Resonant atoms and molecules on the square lattice at filling 1

Each site of the infinite square lattice holds any number of atoms a and molecules b, with n = n_a + 2n_b. A site has 4 neighbours.
H = −Σ_⟨ij⟩ K_ij + Σ u_i, with K_ij = a_i†a_j + ½b_i†b_j + h.c. and u = 3n(n − 1) − (3/2)(b†a² + h.c.).
Bound e, the lowest energy per site at mean density ⟨n⟩ = 1.

Bounds and percentage ranges are rounded outwards (lower ends down, upper ends up), and the tail's coefficients down. Gaps and other percentages come from the printed numbers.

Anderson's bound writes H as a sum of overlapping cluster Hamiltonians h, each at least its lowest level. Single bonds need no chemical potential here. Each h conserves N = Σ n, so small N can be diagonalized (levels at or near the minimum are rounded down, to certified floors). For the tail of large N, h is bounded by a sum of one-site floors, since ±K_ij ≤ n_i + n_j, and b†a² + h.c. ≤ 4n_b + ¼n_a(n_a − 1) gives u ≥ −(45/8)n + (21/8)n².
A bond has h = −K₁₂ + ¼(u₁ + u₂). On |b, 0⟩, |a, a⟩, |a², 0⟩ (symmetrized) it is [1, 0, −(3/8)√2; 0, 0, −2; −(3/8)√2, −2, 3/2]. For N = 0…6 the lowest levels are 0, −1, −1.4244, −1.2, −0.323, 1.236, 3.485. For whole n the floor is 0.65625n² − 2.40625n ≥ 2n − 7.3125 on each end, so h ≥ 2N − 14.625, which is at least −0.625 from N = 7 on. So e ≥ 2 × (−1.4244) ≥ −2.849.

For the star of bonds around a site, let h be 0.58u − 0.06n at the centre, plus the mean of 0.42u + 0.52n − 2K over its 4 neighbours. For N = 0…8 the lowest levels are 0, −0.97, −1.462, −1.759, −1.9029, −1.9039, −1.762, −1.479, −1.058, and none is below −0.499 from there to N = 18. For whole n the floor is 1.5225n² − 5.3225n ≥ n − 6.555 on the centre and 0.27562n² − 0.96063n ≥ n − 3.4326 on each of 4 tips, so h ≥ N − 20.2854, which is at least −1.2854 from N = 19 on. The stars add up to H with u replaced by u + 0.46n, so e ≥ −0.46 − 1.9039 ≥ −2.364.

Trial states bound e from above. The best Gutzwiller product of one-site states that was found has probabilities P(0), P(1), … ≈ 0.239, 0.544, 0.196, 0.020, 0.001, <0.001, … with |⟨a⟩| = 0.92 and |⟨b⟩| = 0.09. From its unrounded amplitudes, on-site energy 1.333 and hopping −3.421 give e ≤ −2.088. Products of clusters of 2 sites, holding 1/4 of the bonds, give −2.105. Those of 3 sites, holding 1/3 of the bonds, give −2.111.

In the table, a cluster's bonds first have equal weights within a class, each with its share of its ends. Then each u, n and bond gets its own weight. The chemical potential is optimized for every entry. Sectors up to the listed N are certified one by one, on symmetric states, which hold the lowest level by Perron–Frobenius. Gaps from the reweighted bounds to −2.111 are relative to T = 3.42, the size of the hopping energy in the cluster product.
clusters | sites | N ≤ | states in the largest sector | e ≥ (equal) | e ≥ (reweighted) | gap | seconds
bonds | 2 | 18 | 195 | −2.849 | −2.849 | 22% | 0.2
pairs of adjacent bonds | 3 | 11 | 458 | −2.581 | −2.570 | 13% | 0.4
4-rings | 4 | 14 | 2028 | −2.460 | −2.460 | 10% | 0.3
stars | 5 | 18 | 19971 | −2.370 | −2.364 | 7.4% | 4

Once averaged over the lattice's symmetries, a state has the same ⟨n⟩, ⟨u⟩ and ⟨K⟩ throughout each class, and reweighting exploits that. The optimum of the equally weighted stars has these uncertified averages:
part | averages | its best share of the class's u or K
α: 1 site of degree 4 | ⟨n⟩ = 1.00, ⟨u⟩ = 1.24 | 0.58
β: 4 sites of degree 1 | ⟨n⟩ = 1.00, ⟨u⟩ = 1.09 | 0.42
4 bonds α–β | ⟨K⟩ = 1.77 | 1.00
After reweighting, ⟨u⟩ = 1.17 on sites and ⟨K⟩ = 1.77 on bonds. Leaving the weights of n or of u unoptimized gives −2.365 or −2.370. With all weights free, also making equivalent sites agree on every P(n) up to n = 4 gives −2.363. At the reweighted optimum (−2.364) the 5-site cluster has N = 5, and P(n) ≈ 0.220, 0.574, 0.193, 0.013, <0.001, … on a site of degree 4, against 0.236, 0.548, 0.196, 0.019, 0.001, <0.001, … in the cluster product. Thus −2.363 ≤ e ≤ −2.111, and the Gutzwiller bound is too high by 0.67% to 8.1% of T.

With the hopping scaled by s, using reweighted 4-rings:
s | e ≥ | Gutzwiller e ≤
1/4 | −0.204 | −0.018
1/2 | −0.799 | −0.522
3/4 | −1.590 | −1.261
5/4 | −3.368 | −2.963
3/2 | −4.299 | −3.867
2 | −6.200 | −5.727
As e is concave in s, the true hopping energy at s = 1 is at least (−6.2 + 2.111)/1 = −4.089 and at most (−2.111 + 0.799)/0.5 = −2.624.